Free energy of a lattice gas with plaquette interactions

Each site of the infinite square lattice is empty (0) or occupied (1). Every 2×2 block has Boltzmann weight 1 with no particle, just a pair along y, three particles or four particles; 2 with just a pair along x or just a diagonal pair; and is otherwise forbidden. Bound κ = lim Z^(1/N), where Z sums these weights on a rectangle of N sites with free boundaries. The free energy per site is −kT ln κ.

Bounds are rounded outwards (lower ones down, upper ones up), and the gaps between them come from the printed numbers.

Let λₙ and μₙ be the growth factors of Z per row on an open strip and on a cylinder, with rows of n sites along x. Building Z column by column instead uses a matrix S that is symmetric, because the weights are mirror symmetric. Rayleigh's principle for S, with half of a strip as trial vector, gives κ^(n−m) ≥ λₙ/λₘ for odd m < n, and tr Sⁿ gives κⁿ ≤ μₙ for even n (Calkin–Wilf).

Each growth factor is the top eigenvalue of a transfer matrix T. Rows equivalent under spatial symmetry form one class. Entry (i, j) sums the weights of all rows of class j that can follow one of class i. Rows that are forbidden, or that nothing can follow, are left out.

Strip of 1, on 0, 1: T = [1 1; 1 1], so λ₁ = 2.
Strip of 2, on 00, 01, 11: T = [1 0 2; 0 3 1; 2 2 1] has the characteristic factor x³ − 5x² + x + 11, so λ₂ ≈ 4.1028.
Cylinder of 2, joined both ways round, on 00, 01, 11: T = [1 0 4; 0 5 1; 4 2 1] has the characteristic factor x³ − 7x² − 7x + 77, so μ₂ ≈ 6.0567.
Strip of 3, on 000, 001, 010, 011, 101, 111: T = [1 0 0 0 0 4; 0 1 0 4 0 2; 0 0 1 2 4 1; 0 4 1 2 2 1; 0 0 4 4 1 1; 4 4 1 2 1 1] maps (23, 32, 38, 42, 45, 47) to (211, 294, 349, 387, 412, 434), so 412/45 ≤ λ₃ ≤ 434/47. Numerically, λ₃ ≈ 9.1978.
Cylinder of 3, on 000, 001, 011, 111: T = [1 0 0 8; 0 1 8 2; 0 8 5 1; 8 6 3 1] maps (35, 38, 44, 53) to (459, 496, 577, 693), so 496/38 ≤ μ₃ ≤ 459/35. Numerically, μ₃ ≈ 13.088.
Strip of 4, on 0000, 0001, 0010, 0011, 0101, 0110, 0111, 1001, 1011, 1111: T = [1 0 0 0 0 0 0 0 0 8; 0 1 0 0 0 0 8 0 0 4; 0 0 1 1 0 0 2 0 8 2; 0 0 1 9 0 0 2 0 4 2; 0 0 0 0 9 2 3 0 5 1; 0 0 0 0 4 1 2 8 4 1; 0 8 2 2 3 1 2 4 3 1; 0 0 0 0 0 8 8 1 0 2; 0 0 8 4 5 2 3 0 3 1; 8 8 4 4 2 1 2 2 2 1] maps (13, 18, 19, 22, 27, 26, 29, 25, 30, 33) to (277, 382, 405, 461, 565, 545, 614, 531, 637, 693), so 565/27 ≤ λ₄ ≤ 405/19. Numerically, λ₄ ≈ 21.114.
Cylinder of 4, on 0000, 0001, 0011, 0101, 0111, 1111: T = [1 0 0 0 0 16; 0 1 0 0 16 4; 0 0 17 0 8 2; 0 0 0 17 10 1; 0 16 8 5 6 1; 16 16 8 2 4 1] maps (10, 11, 12, 13, 15, 18) to (298, 323, 360, 389, 445, 536), so 323/11 ≤ μ₄ ≤ 360/12. Numerically, μ₄ ≈ 29.736.
Cylinder of 6, on 000000, 000001, 000011, 000101, 000111, 001001, 001011, 001111, 010101, 010111, 011011, 011111, 111111: T = [1 0 0 0 0 0 0 0 0 0 0 0 64; 0 1 0 0 0 0 0 0 0 0 0 64 16; 0 0 1 0 0 0 0 64 0 0 0 32 8; 0 0 0 1 1 0 0 0 0 64 0 36 4; 0 0 0 1 65 0 0 32 0 16 0 20 4; 0 0 0 0 0 1 0 4 0 0 64 32 4; 0 0 0 0 0 0 67 17 0 20 16 18 2; 0 0 64 0 32 2 34 21 0 8 8 12 2; 0 0 0 0 0 0 0 0 65 51 12 15 1; 0 0 0 64 16 0 40 8 17 23 8 11 1; 0 0 0 0 0 64 64 16 8 16 9 10 1; 0 64 32 36 20 16 36 12 5 11 5 8 1; 64 96 48 24 24 12 24 12 2 6 3 6 1] maps (8, 9, 10, 10, 12, 10, 12, 14, 12, 14, 14, 17, 20) to (1288, 1417, 1610, 1610, 1882, 1586, 1892, 2214, 1937, 2269, 2268, 2696, 3232), so 1882/12 ≤ μ₆ ≤ 2269/14. Numerically, μ₆ ≈ 159.32.

Each eigenvalue lies between a Rayleigh quotient and the largest ratio (Tv)ᵢ/vᵢ of a positive vector (Collatz–Wielandt), and what follows uses those enclosures unrounded, or the exact values. The table skips some odd n, takes the best m, and gives the least gap so far in ln κ over the estimated entropy, Δ ≈ 0.369 per site.
n | m | κ ≥ | κ ≤ | gap/Δ | time
2 | 1 | 2.0513 | 2.4611 | 49% | <0.01 s
3 | 1 | 2.1445 | – | 37% | <0.01 s
4 | 3 | 2.2954 | 2.3352 | 4.7% | <0.01 s
5 | 3 | 2.3059 | – | 3.4% | <0.01 s
6 | 5 | 2.3238 | 2.3284 | 0.54% | <0.01 s
8 | 7 | 2.32727 | 2.32782 | 0.064% | <0.01 s
10 | 9 | 2.327703 | 2.327768 | 0.0076% | 0.02 s
12 | 11 | 2.3277557 | 2.3277637 | 0.00093% | 0.05 s
14 | 13 | 2.32776229 | 2.32776326 | 0.00011% | 0.2 s
16 | 15 | 2.32776309 | 2.32776322 | 1.5×10⁻⁵% | 1 s

The trial vector may also weight the states 0, 1 along each side of the strip: (3, 4) lifts √(λ₃/λ₁) from 2.1445 to 2.1704, and (3, 4) lifts √(λ₅/λ₃) from 2.3059 to 2.3072. Strips and cylinders with rows along y give 2.3273 ≤ κ ≤ 2.3327 up to n = 10.

Altogether 0.844907759 ≤ ln κ ≤ 0.844907816. With all weights raised to the powers 1 ∓ 0.001, μ₁₆ gives κ ≤ 2.32665660 and κ ≤ 2.32887103. As ln κ is convex in that power, chords to κ ≥ 2.32776309 bound its slope, the mean log weight per site: 0.47545 ≤ ⟨ln w⟩ ≤ 0.47586. So the entropy has 0.36904 ≤ ln κ − ⟨ln w⟩ ≤ 0.36946.